The best shape of cluster for the Hubbard model on the two-leg ladder at n = 5/6

Spin-½ electrons move on an infinite one-dimensional lattice with sites A and B in each cell. Each cell's bonds, with the far end's cell offset in brackets, are of two types:
  α (legs): A–A(1), B–B(1), with t = 1
  β (rungs): A–B, with t = 0.7
Each site has three bonds.

  H = −Σ_bonds t T_ij + Σ_sites U d_i,

with T_ij = Σ_σ (c†_iσ c_jσ + h.c.), n_i = n_i↑ + n_i↓ and d_i = n_i↑ n_i↓. Here U = 5. There are n = 5/6 electrons per site, or 5/3 per cell, and e is the ground-state energy per site.

Which of these clusters of six sites gives the highest lower bound on e? Sites are named by position, so B1 is site B of cell 1.
  (a) A0 B0 A1 A2 A3 B3
  (b) A0 B0 A1 A2 B2 B3
  (c) A0 B0 A1 A2 A3 A4
  (d) A0 A1 B1 B2 B3 B4
  (e) A0 A1 A2 B2 A3 A4
  (f) A0 A1 A2 B2 B3 B4
  (g) A0 A1 B1 A2 B2 A3
  (h) A0 A1 B1 A2 B2 B3
  (i) A0 B0 A1 B1 A2 B2

Bounds are rounded outwards (lower ones down, upper ones up). Gaps come from the printed numbers.

Averaging a ground state over the lattice's symmetries keeps its energy and gives equivalent terms equal means. All sites are equivalent. So if a cluster operator h has the same total coefficient, for each type of term, as one cell of H − μ Σ n_i, then 2e − (5/3)μ = ⟨h⟩, which is at least the lowest level λ of h over all sectors of particle number and Sᶻ. Each bound has its own best μ, and a cluster's means refer to a mixture of the lowest states of h with the right density. A cell has two α bonds and one β bond, so with the sites numbered as listed, equal weights are:
cluster | bonds | shape | weight of a bond (α, β) | of a site
(a) | α 13 34 45, β 12 56 | path | 2/3, 1/2 | 1/3
(b) | α 13 34 56, β 12 45 | path | 2/3, 1/2 | 1/3
(c) | α 13 34 45 56, β 12 | path | 1/2, 1 | 1/3
(d) | α 12 34 45 56, β 23 | path | 1/2, 1 | 1/3
(e) | α 12 23 35 56, β 34 | tree | 1/2, 1 | 1/3
(f) | α 12 23 45 56, β 34 | path | 1/2, 1 | 1/3
(g) | α 12 24 35 46, β 23 45 | 4-ring, two dangling sites | 1/2, 1/2 | 1/3
(h) | α 12 24 35 56, β 23 45 | 4-ring, two dangling sites | 1/2, 1/2 | 1/3
(i) | α 13 24 35 46, β 12 34 56 | two 4-rings | 1/2, 1/3 | 1/3

Upper bounds come from trial states. Uncorrelated sites, filled at random so as to minimize just the on-site terms, have energy 0. A Hartree–Fock state in a tripled cell (local spins up to 0.32, hardly any net spin) gives e ≤ −0.5766. Matrix-product states of bond dimension 16, 40 and 100 give e ≤ −0.7037, −0.7437 and −0.7571. A gap is the distance from a lower bound to −0.7571, relative to the energy 0.7571 gained over the uncorrelated sites.

Each bound is at its best μ. N lists the particle numbers in one optimal mixture, with uncertified probabilities.
cluster | equal weights | optimized weights | gap | N | seconds
(a) | −1.1830 | −1.1199 | 48% | 5 | 0.3
(b) | −1.2395 | −1.1254 | 49% | 5 | 0.6
(c) | −1.2005 | −1.1381 | 50% | 4 (0.02), 5 (0.96), 6 (0.02) | 0.6
(d) | −1.1782 | −1.1163 | 47% | 5 | 0.5
(e) | −1.1519 | −0.9900 | 31% | 5 | 0.5
(f) | −1.1809 | −1.1203 | 48% | 5 | 0.5
(g) | −0.9853 | −0.9053 | 20% | 5 | 0.4
(h) | −0.9779 | −0.9307 | 23% | 5 | 0.4
(i) | −0.9733 | −0.9353 | 24% | 5 | 0.2

Cluster (g) is best after optimization, while with equal weights (i) is best. More bonds do not settle it: (i) has 7, against 6 in (g). Reweighting helps (e) most, by 0.1619.

The weights of (c), at μ = 0.92, round to
  h = −0.89 T_13 − 0.64 T_34 − 0.33 T_45 − 0.14 T_56 − 0.7 T_12 + 3.26 d_1 + 1.25 d_2 + 2.88 d_3 + 1.77 d_4 + 0.88 d_5 − 0.04 d_6 − 0.55 n_1 − 0.19 n_2 − 0.62 n_3 − 0.32 n_4 − 0.2 n_5 + 0.04 n_6.
With 0, 1, 2, … electrons the lowest levels are about 0.00, −1.78, −2.97, −3.49, −3.805, −3.810, −3.814, −3.61, −2.91, −1.64, −0.05, 2.72, 6.32. The proved minimum gives e ≥ [−3.8144 + 0.92 × 5/3]/2 ≥ −1.1406. A separate certificate, not shown, has less rounded coefficients, and its own minimum over all particle numbers gives −1.1381.

The weights of (h), at μ = 1.04, round to
  h = −0.86(T_12 + T_56)/2 − 1.14(T_24 + T_35)/2 − 0.7(T_23 + T_45)/2 + 1.52(d_1 + d_6)/2 + 5.84(d_2 + d_5)/2 + 2.64(d_3 + d_4)/2 − 0.33(n_1 + n_6)/2 − 1.23(n_2 + n_5)/2 − 0.52(n_3 + n_4)/2.
The levels are about 0.00, −1.46, −2.67, −3.22, −3.589, −3.595, −3.550, −2.99, −2.31, −1.16, 0.39, 2.98, 5.84. The proved minimum gives e ≥ [−3.5950 + 1.04 × 5/3]/2 ≥ −0.9309. A separate certificate with less rounded coefficients gives −0.9307.

For (g), at μ = 0.88, h is the sum over rows of the coefficient times the average of the operators.
operators | equal share | mean at equal shares (uncertified) | optimized coefficient, rounded
T_ij on α bonds, total −2:
  T_12, T_46 | 1/2 | 1.12 | −0.91
  T_24 | 1/4 | 1.05 | −0.89
  T_35 | 1/4 | 1.43 | −0.2
d_i, total 10:
  d_1, d_6 | 1/3 | 0.03 | 1.55
  d_2, d_4 | 1/3 | 0.08 | 7.26
  d_3, d_5 | 1/3 | 0.08 | 1.19
n_i, total −1.76:
  n_1, n_6 | 1/3 | 0.80 | −0.18
  n_2, n_4 | 1/3 | 0.76 | −1.41
  n_3, n_5 | 1/3 | 0.94 | −0.17
The terms that leave no choice add −0.7(T_23 + T_45)/2.
The levels are about 0.00, −1.80, −2.85, −3.08, −3.255, −3.277, −3.245, −2.75, −2.11, −1.30, −0.37, 2.56, 6.48. The proved minimum gives e ≥ [−3.2775 + 0.88 × 5/3]/2 ≥ −0.9055. A separate certificate with less rounded coefficients gives −0.9053. Equal weights let ⟨T_35⟩ exceed ⟨T_24⟩ by 0.38, and the optimum brings both to about 1.03.

The gap 0.1482 of (g) splits among the terms of H by the difference of their uncertified means:
term | coefficient per site | mean in the bound | in the best trial state | part of the gap
T_ij on α bonds | −1 | 1.0341 | 0.9065 | 0.128
T_ij on β bonds | −0.35 | 0.5270 | 0.3917 | 0.047
d_i | 5 | 0.0627 | 0.0573 | −0.027

Two shapes can share H, each adding its own λ. Pairing (g) with (i) gives −0.9037, and pairing it with (a), (b), (c), (d), (e), (f) or (h) gains nothing at this precision.

Result: −0.9037 ≤ e ≤ −0.7571, a gap of 19%. The lower bound comes from pairing (g) with (i), by a separate certificate that is not shown. The best mean-field energy found, −0.5766, is too high by 0.1805 to 0.3271.

With U set to zero, the optimized bounds become (a) −1.7189, (b) −1.7292, (c) −1.7446, (d) −1.7172, (e) −1.5504, (f) −1.7194, (g) −1.4598, (h) −1.4799 and (i) −1.4905, so the lead is unchanged.